Bound states of a waveguide junction with three leads

· · · · A ·
← B C D E →
· F G H · ·
← I · J · ·

A to J are unit squares. Each arrow continues its row or column to infinity. With hard walls, bound the eigenvalues λₙ of −∇² below the continuum.

Bounds are rounded outwards (lower ones down, upper ones up). Gaps and binding energies come from the printed numbers.

The leads are 1 wide, so the continuum's edge is π² = 9.869604. Hersch's method gives each shared border its own number p, and adds p∫ψ² over that border to the energy on one side and −p∫ψ² on the other, which changes nothing in total. Each piece then separates into intervals with these Robin coefficients at their ends (∞ at walls), and λ₁ is at least the lowest piece's level. The table gives each interval's two coefficients and its ground state, with rounded constants and coordinates measured within the piece, and adds up the exact levels, each rounded down.

piece | x ends: ground state | y ends: ground state | level ≥
A | (∞, ∞): sin(πx) | (−2.6, ∞): sinh(2.57(1−y)) | 9.86 − 6.61 = 3.25
B | (2.6, −0.5): sin(0.681x + 0.26) | (0.1, ∞): sin(1.63(1−y)) | 0.46 + 2.66 = 3.12
C | (0.5, 0.6): cos(1.00x − 0.46) | (−0.2, ∞): sin(1.43(1−y)) | 1.00 + 2.05 = 3.05
D | (−0.6, 1.6): sin(0.173(1−x) + 0.11) | (0.3, ∞): sin(1.74(1−y)) | 0.02 + 3.03 = 3.05
E | (−1.6, 2.6): sinh(1.57(1−x) + 0.70) | (∞, 2.6): sin(2.40y) | −2.46 + 5.74 = 3.28
F | (∞, −0.1): sin(1.50x) | (1.7, −0.1): sin(0.955y + 0.51) | 2.26 + 0.91 = 3.17
G | (0.1, 0.1): cos(0.444x − 0.22) | (∞, 0.2): sin(1.69y) | 0.19 + 2.85 = 3.04
H | (−0.1, ∞): sin(1.50(1−x)) | (2.6, −0.3): sin(0.916y + 0.34) | 2.26 + 0.83 = 3.09
I | (2.6, ∞): sin(2.40(1−x)) | (∞, −1.7): sinh(1.55y) | 5.74 − 2.42 = 3.32
J | (∞, ∞): sin(πx) | (∞, −2.6): sinh(2.57y) | 9.86 − 6.61 = 3.25

The leads at B, E and I, with p = −2.6, have π² − 2.6² ≥ 3.10. So λ₁ ≥ 3.04.

Cutting off a lead 1.5 widths down with a Robin wall of coefficient κ leaves a tail that costs at least its threshold minus κ². So λₙ is at least the smaller of that and the cut region's n-th level, which finite elements bound by Lehmann–Goerisch. The same functions, with tails that decay at the rate κ, give upper bounds. Binding is the edge minus the upper bound.

n | κ | lower | upper | binding/edge | gap/binding
1 | 2.566 | 3.28082 | 3.28084 | 66.8% | 0.00030%
2 | 2.009 | 5.83175 | 5.83182 | 40.9% | 0.0017%
3 | 1.356 | 8.02760 | 8.02804 | 18.7% | 0.024%
4 | 0.9823 | 8.90408 | 8.90436 | 9.78% | 0.029%
5 | 0.01366 | 9.869318 | 9.869415 | 0.0019% | 51%

Neumann cuts at the arrows' tails leave level 6 at or above 10.11, so exactly five levels lie below the edge. The maps give the trial probabilities in percent (uncertified), with the sign of ψ, or ± where both signs matter.

n = 1, with under 1% in the leads:
 ·  ·  · <1
11 27 11 <1
12 28 11  ·
<1  · <1  ·

n = 2, with 1% in the leads:
  ·   ·   ·  <1
−19  ±6 +21  +4
−20  ±7 +19   ·
 −2   ·  +1   ·

n = 3, with 12% in the leads:
  ·   ·   · +12
 +2  −1  +8 +55
 +2  −4  −3   ·
 +1   ·  <1   ·

n = 4, with 18% in the leads:
  ·   ·   ·  <1
−10  −9  <1  <1
+20  +4  +4   ·
+34   ·  +1   ·

n = 5, with 96% in the leads:
 ·  ·  · <1
+1 −1 <1 <1
<1 −1 +1  ·
<1  · <1  ·